A band-filling lower bound for the Kondo lattice model on the tetragonal lattice at n = 1/3

Spin-½ electrons move on an infinite three-dimensional lattice. Each site i also has a localized spin ½, labelled i′. The bond vectors, in the lattice basis, are of two types:
  α (in the layers): (1,0,0), (0,1,0), with t = 1
  β (between layers): (0,0,1), with t = 0.7
Each site has six bonds.

  H = −Σ_bonds t T_ij + Σ_sites J_K S_i·S_i′,

with T_ij = Σ_σ (c†_iσ c_jσ + h.c.), n_i = n_i↑ + n_i↓ and S_i the spin at i. Here J_K = 4. There are n = 1/3 electrons per site, and e is the ground-state energy per site. How well does Pauli's principle for composite fermions bound e?

Bounds are rounded outwards (lower ones down, upper ones up). Gaps and percentages come from the printed numbers.

All sites are equivalent, so a ground state averaged over lattice symmetries and spin rotations has ⟨n_iσ⟩ = 1/6. Let F_i = (S_i′·σ)c_i, with σ the Pauli matrices, and y = S_i·S_i′. Summed over spin, c†F = 2y and F†F = (3/4)n_i − 2y. The mean anticommutators are 1 for c and 3/4 − 2⟨y⟩ for F, with no cross term, and ⟨y⟩ ≥ −1/4 makes the latter at most 5/4. For any μ and λ, H − (μ − 3λ/4)N is a quadratic form in (c, F), and each level ε of the hopping matrix gives it the block [[ε − μ, 1 + λ/2], [1 + λ/2, λ]]. Since 0 ≤ A†A ≤ {A, A†} for any sum A of these operators, the matching block of occupations lies between 0 and diag(1, 5/4). Its least energy f is the sum of the negative eigenvalues of that diagonal matrix times the form's block. They solve E² − τE + D = 0, with τ the product's trace and D its determinant. With both spins,
  e ≥ (1/3)μ − 0.25λ + 2 avg f(ε),
where avg is the mean over the levels.

The band is ε = −2 cos k₁ − 2 cos k₂ − 1.4 cos k₃. Let w sum the products of t over the walks of j steps from the origin to each site. By j:
    1: 1 on (−1,0,0), (0,−1,0), (0,1,0), (1,0,0); 0.7 on (0,0,−1), (0,0,1). Σw² = 4.98.
    2: 4.98 on (0,0,0); 2 on (−1,−1,0), (−1,1,0), (1,−1,0), (1,1,0); 1.4 on (−1,0,−1), (−1,0,1), (0,−1,−1), (0,−1,1), (0,1,−1), (0,1,1), (1,0,−1), (1,0,1); 1 on (−2,0,0), (0,−2,0), (0,2,0), (2,0,0); 0.49 on (0,0,−2), (0,0,2). Σw² = 60.9606.
    3: 11.94 on 4 sites; 9.429 on (0,0,−1), (0,0,1); 4.2 on 8 sites; 3 on 8 sites; 2.1 on 8 sites; 1.47 on 8 sites; 1 on 4 sites; 0.343 on (0,0,−3), (0,0,3). Σw² ≈ 1018.0.
    4: 60.9606 on (0,0,0); 35.76 on 4 sites; 29.316 on 8 sites; 21.88 on 4 sites; 12.7204 on (0,0,−2), (0,0,2); 8.4 on 16 sites; 6 on 4 sites; 5.88 on 8 sites; 4 on 8 sites; 2.94 on 8 sites; 2.8 on 8 sites; 1.372 on 8 sites; 1 on 4 sites; 0.2401 on (0,0,−4), (0,0,4). Σw² ≈ 19774.
The moment M_j = avg ε^j is (−1)^j w at the start, and M_2j = Σw². So M_2 = 4.98, M_4 = 60.9606, M_6 ≈ 1018.0 and M_8 ≈ 19774, and odd ones vanish. Numbers marked ≈ are rounded from exact fractions, which the later steps use.

A site's |t| add up to 5.4, so x = ε/5.4 lies in [−1, 1], and any polynomial p(x) ≤ f there gives a bound. It suffices that p ≤ 0, p ≤ τ and p² − τp + D ≥ 0, which exact root isolation confirms. The mean of x^j is M_j/5.4^j, shown rounded where it is long.
  μ = −3, λ = 0.4: τ = ε + 3.5, D = 0.5ε − 0.3, p = −2.025x² + 0.825x − 0.085, and −1.1 + 2(−0.085 − 2.025 × 83/486) gives e ≥ −1.9617.
  μ = −3.5, λ = 0.4: τ = ε + 4, D = 0.5ε − 0.05, p = −0.028x⁴ + 0.894x³ − 1.266x² + 0.447x − 0.048, and −19/15 + 2(−0.048 − 1.266 × 83/486 − 0.028 × 0.071693) gives e ≥ −1.7992.
  μ = −3.5, λ = 0.4: τ = ε + 4, D = 0.5ε − 0.05, p = −0.164x⁶ − 0.371x⁵ + 0.198x⁴ + 1.186x³ − 1.281x² + 0.427x − 0.047, and −19/15 + 2(−0.047 − 1.281 × 83/486 + 0.198 × 0.071693 − 0.164 × 0.041056) gives e ≥ −1.7833.
For the last, with each entry rounded from its exact value:
ε | τ | D | roots | f | p
−5.4 | −1.400 | −2.750 | −2.500, 1.100 | −2.500 | −2.536
−4.05 | −0.050 | −2.075 | −1.466, 1.416 | −1.466 | −1.467
−2.7 | 1.300 | −1.400 | −0.700, 2.000 | −0.700 | −0.708
−1.35 | 2.650 | −0.725 | −0.250, 2.900 | −0.250 | −0.251
0 | 4.000 | −0.050 | −0.012, 4.012 | −0.012 | −0.047
1.35 | 5.350 | 0.625 | 0.119, 5.231 | 0 | −0.001
2.7 | 6.700 | 1.300 | 0.200, 6.500 | 0 | −0.007
4.05 | 8.050 | 1.975 | 0.253, 7.797 | 0 | −0.002
5.4 | 9.400 | 2.650 | 0.291, 9.109 | 0 | −0.052

Upper bounds come from trial states. Uncorrelated sites, filled at random so as to minimize just the on-site terms, have energy −1. A Fermi sea among frozen local spins (hardly any net spin) gives e ≤ −1.2224. Separate rods holding 1/2 of the bonds, in matrix-product states of bond dimension 120, give e ≤ −1.4639. A gap is the distance from a lower bound to −1.4639, relative to the energy −1 + 1.4639 = 0.4639 gained over the uncorrelated sites.

Higher degrees use longer walks:
highest degree allowed | μ | λ | lower bound | gap | seconds
2 | −3 | 0.4 | −1.9617 | 107% | 0.2
4 | −3.5 | 0.4 | −1.7992 | 72% | 0.2
6 | −3.5 | 0.4 | −1.7833 | 69% | 0.2
8 | −3.48 | 0.45 | −1.7759 | 67% | 0.2
12 | −3.48 | 0.46 | −1.7696 | 66% | 0.2
16 | −3.49 | 0.47 | −1.7665 | 65% | 0.4
24 | −3.5 | 0.49 | −1.7635 | 65% | 0.7

Bounding the two parts of H separately gives −1.1284 for the free band (at degree 24) and −1 for the on-site term, or −2.1284 together, a gap of 143%. The table's last row closes 55% of that. With λ = 0, which leaves out the identity for F†F, degree 24 gives −2.0673 in place of −1.7635.

Anderson's bound instead spreads one cell of H − μN over equivalent terms of an operator h on the sites 000 001 010 100, numbered from 1, and takes its lowest level over all particle numbers. Sites are named by position, so 100 is the site at (1,0,0). The best weights, at μ = −4.96, round to
  h = −2(T_13 + T_14)/2 − 0.7 T_12 + 1.69 S_1·S_1′ + 0.57 S_2·S_2′ + 1.74(S_3·S_3′ + S_4·S_4′)/2 + 2.7 n_1 + 0.53 n_2 + 1.73(n_3 + n_4)/2.
With 0, 1, 2, … electrons the lowest levels are about 0.00, −0.633, −0.635, −0.54, 0.07, 1.13, 2.58, 5.29, 9.92. The proved minimum gives e ≥ −0.6347 − 4.96 × 1/3 ≥ −2.2881. A separate certificate, not shown, has less rounded coefficients, and its own minimum over all particle numbers gives −2.2870.
Below, n varies, and new upper bounds are from mean-field states or uncorrelated sites.
n | separate parts | degree 24 | cluster | upper bound
1/4 | −1.6711 | −1.4033 | −1.8540 | −1.0028
1/3 | −2.1284 | −1.7635 | −2.2870 | −1.4639
1/2 | −2.9508 | −2.3884 | −3.0536 | −1.6050
3/4 | −3.9970 | −3.1216 | −3.7370 | −2.2500
1 | −4.8451 | −3.6122 | −3.9946 | −3.0000
The cluster never beats the degree-24 bound here.

Result: −1.7635 ≤ e ≤ −1.4639, a gap of 65%. The lower bound comes from band filling at degree 24, by a separate certificate that is not shown. The best mean-field energy found, −1.2224, is too high by 0.2415 to 0.5411.